Three strictly correlated electrons in a three-dimensional harmonic dot

In continuous three-dimensional space, three electrons have the angle-averaged density ρ of oscillator orbitals of unit length, with four internal states. By radial nodes and angular momentum, the occupations are 3 in (0, 0). Pairs at distance d repel with w = exp(−d/5)/d. V is the least mean repulsion of any plan, a joint distribution of the 3 positions with density ρ.

Bounds on V are rounded outwards (lower ones down, upper ones up), and percentages come from the printed numbers.

A first bound uses only ∫r²ρ = 3·1.5 = 4.5. As Σ_{i<j} d² = 3Σ|r_i|² − |Σr_i|², the mean d² of the 3 pairs is at most 1·4.5 = 4.5, and since w is falling and convex in d², V is at least 3 times w at that d²: V ≥ 0.92.

Upper bounds. The mean number N(r) within r is 1, 2 at r = 0.885, 1.30. Cut ρ into 1200 thin shells of equal weight, deal them into 400 equally likely configurations, optimize each one's angles and rotate it at random. Placing electrons at N(r) = t, 1 + t, 2 + t for 0 < t < 1 gives V ≤ 1.10913, the zigzag t, 2 − t, 2 + t gives 1.07890, and annealing the deal gives 1.06926 (2 s).

Lower bounds. Suppose w ≥ g = u(r) + u(r′) + Σ_{l≤L} K_l(r, r′) P_l(cos θ) at all radii and mutual angles θ, where each kernel K_l is positive semidefinite. Summed over all pairs and self-pairs, its term is a sum of squared multipole moments, which average at least those of ρ (zero for l > 0). So V ≥ 2∫ρu + ½∬ρρK₀ − ½Σ∫ρK_l(r, r). A semidefinite program finds g in 18 radial splines, and interval arithmetic checks it everywhere, lowering it slightly where needed. Gaps to the best plan are relative to its repulsion:
L | unknowns | V ≥ | gap | time | g at r = r′ = 1.1
0 | 171 | 0.90427 | 15% | 5 s | 0.293
1 | 342 | 1.06866 | 0.056% | 6 s | 0.443 + 0.169 cos θ
2 | 513 | 1.06867 | 0.055% | 7 s | 0.443 + 0.169 cos θ
3 | 684 | no gain | 0.055% | 8 s | 0.443 + 0.168 cos θ
Terms of g under 0.0005 in size are left out.

So 1.06867 ≤ V ≤ 1.06926. What follows is uncertified.

The bound's derivative approximates the Kantorovich potential v = δV/δρ; a trap −v would balance the repulsion. The last three columns are averages over the best plan, for an electron at r and for the count within r:
r | N(r) | ρ | v − v(1.9) | outward force | distance to nearest neighbour | count's variance
0.47 | 0.21 | 0.43 | 0.651 | 0.44 | 1.7 | 0.16
0.71 | 0.60 | 0.33 | 0.536 | 0.51 | 1.5 | 0.24
0.84 | 0.89 | 0.27 | 0.470 | 0.52 | 1.6 | 0.39
0.97 | 1.21 | 0.21 | 0.403 | 0.51 | 1.7 | 0.22
1.1 | 1.53 | 0.16 | 0.337 | 0.50 | 1.7 | 0.29
1.2 | 1.77 | 0.13 | 0.288 | 0.48 | 1.8 | 0.54
1.4 | 2.19 | 0.076 | 0.195 | 0.45 | 1.7 | 0.52
1.5 | 2.36 | 0.057 | 0.151 | 0.42 | 1.7 | 0.45
1.9 | 2.80 | 0.015 | 0 | 0.33 | 2.2 | 0.16

How closely the rounded series for g follow w at r = r′ = 1.1:
θ | w | L = 1 | L = 2 | L = 3
15° | 3.288 | 0.606 | 0.606 | 0.605
30° | 1.567 | 0.589 | 0.589 | 0.588
45° | 1.004 | 0.563 | 0.563 | 0.562
60° | 0.730 | 0.528 | 0.528 | 0.527
75° | 0.571 | 0.487 | 0.487 | 0.486
90° | 0.471 | 0.443 | 0.443 | 0.443
105° | 0.404 | 0.399 | 0.399 | 0.400
120° | 0.359 | 0.359 | 0.359 | 0.359
150° | 0.308 | 0.297 | 0.297 | 0.298
180° | 0.293 | 0.274 | 0.274 | 0.275

Each program's dual is a relaxed pair distribution. In any plan 3 + 2⟨Σ_{i<j} P_l(cos θ)⟩ is a mean square, but these distributions need to keep it nonnegative only for l ≤ L:
l | L = 1 | L = 2 | L = 3 | plan
1 | 0.1 | 0.1 | 0.1 | 0.1
2 | 2.3 | 2.3 | 2.3 | 2.4
3 | 5 | 5 | 5 | 5
4 | 1.6 | 1.6 | 1.6 | 1.8
5 | 2.7 | 2.7 | 2.7 | 2.5
6 | 4 | 4 | 4 | 4

Some of the plan's configurations, as radii and angles from the outermost, with their repulsion before rounding:
1.6 at 0°, 1.5 at 123°, 0.36 at 116°: repulsion 1.02
1.4 at 0°, 1.3 at 117°, 0.54 at 119°: repulsion 1.09
1.9 at 0°, 0.94 at 112°, 0.66 at 107°: repulsion 1.05
2.5 at 0°, 0.76 at 104°, 0.72 at 102°: repulsion 0.941
2.0 at 0°, 0.84 at 109°, 0.71 at 106°: repulsion 1.03